The shared deuteron in SCHCS⁺

In SCHCS⁺, let x be the part of the nuclei's displacement that changes sign when the deuteron moves from one C to the other, and y the accompanying part that does not, in mass-weighted units of 0.436 and 0.714 √u Å. In cm⁻¹, on the whole plane,

H = −88.8 ∂²/∂x² − 33 ∂²/∂y² + V(x) + 779(y − x²)², V = −1073.8x² + 462.4x⁴.

The surface was fitted to MP2/def2-TZVPP energies near the valley, for |x| ≤ 1.25 (rms error 20 cm⁻¹); the rounded numbers define H. With other modes frozen and an approximate barrier, its splittings can be far from the molecule's. Bound the lowest levels that are even and odd in x, E₀ and E₁, and δ = E₁ − E₀. All claims are about this model, not about experiment.

Bounds, including intermediate ones, derived ones and any figure marked "at least", are rounded outwards (lower ones down, upper ones up). Percentages and values of δ come from the printed numbers.

The valley y = x² has minima of −623.4 at x = ±1.078. At each x, the motion in y is an oscillator with ground energy √(33·779) ≥ 160.334. Replacing it by that number lowers H (Brattsev and Epstein's form of the Born–Oppenheimer bound). The remaining −88.8 d²/dx² + V has certified levels above −268.615 and −199.039, so E₀ and E₁ are at least −108.281 and −38.705.

The same oscillator state, f(x)exp(−a(y − x²)²/2) with a = √(779/33), gives Born and Huang's upper bounds. Its dependence on x adds 2·88.8·ax² ≤ 862.9x² to V, and the levels are at most 275.719 and 629.477. Holding the Gaussian at y = 0.45 instead turns V into 157.7475 − 1774.9x² + 1241.4x⁴, and gives 97.972 and 253.143.

For a convergent lower bound, set aside 0.2 of the spring as a fixed oscillator:

779(y − x²)² = 155.8(y − 0.45)² + 623.2S² − (155.8/0.8)(x² − 0.45)², S = y − 0.45 − (x² − 0.45)/0.8.

V plus the negative term is about −9043.183 + 2206.22x² + 267.65(x² − 5.8)². So H is two oscillators, with quanta 885.24 and 143.41, plus squares. Bazley and Fox's S² ≥ SPS, with P the projector on products of N states in x, of one parity, and L in y, and the like for the other square, leaves a finite matrix. The upper ends are Ritz values in (N + 1) × (L + 1) states. Past 8 × 6, each row is the tightest on E₀ of three sizes tried.

N × L | E₀ | E₁ | δ | time
3 × 2 | [−2968, 60] | [−2101, 160] | [−2161, 3128] | 20 ms
4 × 3 | [−1107, 54] | [−289, 148] | [−343, 1255] | 30 ms
6 × 4 | [46.3, 51.0] | [133, 145] | [82, 99] | 30 ms
8 × 6 | [49.84, 50.26] | [143.06, 143.65] | [92.8, 93.9] | 40 ms
8 × 11 | [50.1601, 50.1672] | [143.5455, 143.5554] | [93.378, 93.396] | 80 ms
11 × 15 | [50.166325, 50.166389] | [143.554227, 143.554305] | [93.38783, 93.38798] | 200 ms

This passes the adiabatic lower bound at 6 × 4. Relative to the zero-point energy 674, that bound is off by 24%, Born and Huang's by 33% and the fixed Gaussian's by 7.1%. For this model of SCHCS⁺ with a deuteron, the best bounds above give 93.38783 ≤ δ ≤ 93.38798. Differences of one-sided bounds are not bounds: the valley alone gives δ ≈ 69.576 (too low), Born and Huang's state gives δ ≈ 353.758 (too high) and the fixed Gaussian gives δ ≈ 155.171 (too high). E₀ lies below the saddle's energy plus the zero-point energy in y, by at least 110.

Gaps and ratios use the printed bounds unless stated. Intermediate decimals and uncertified values are each rounded from full precision.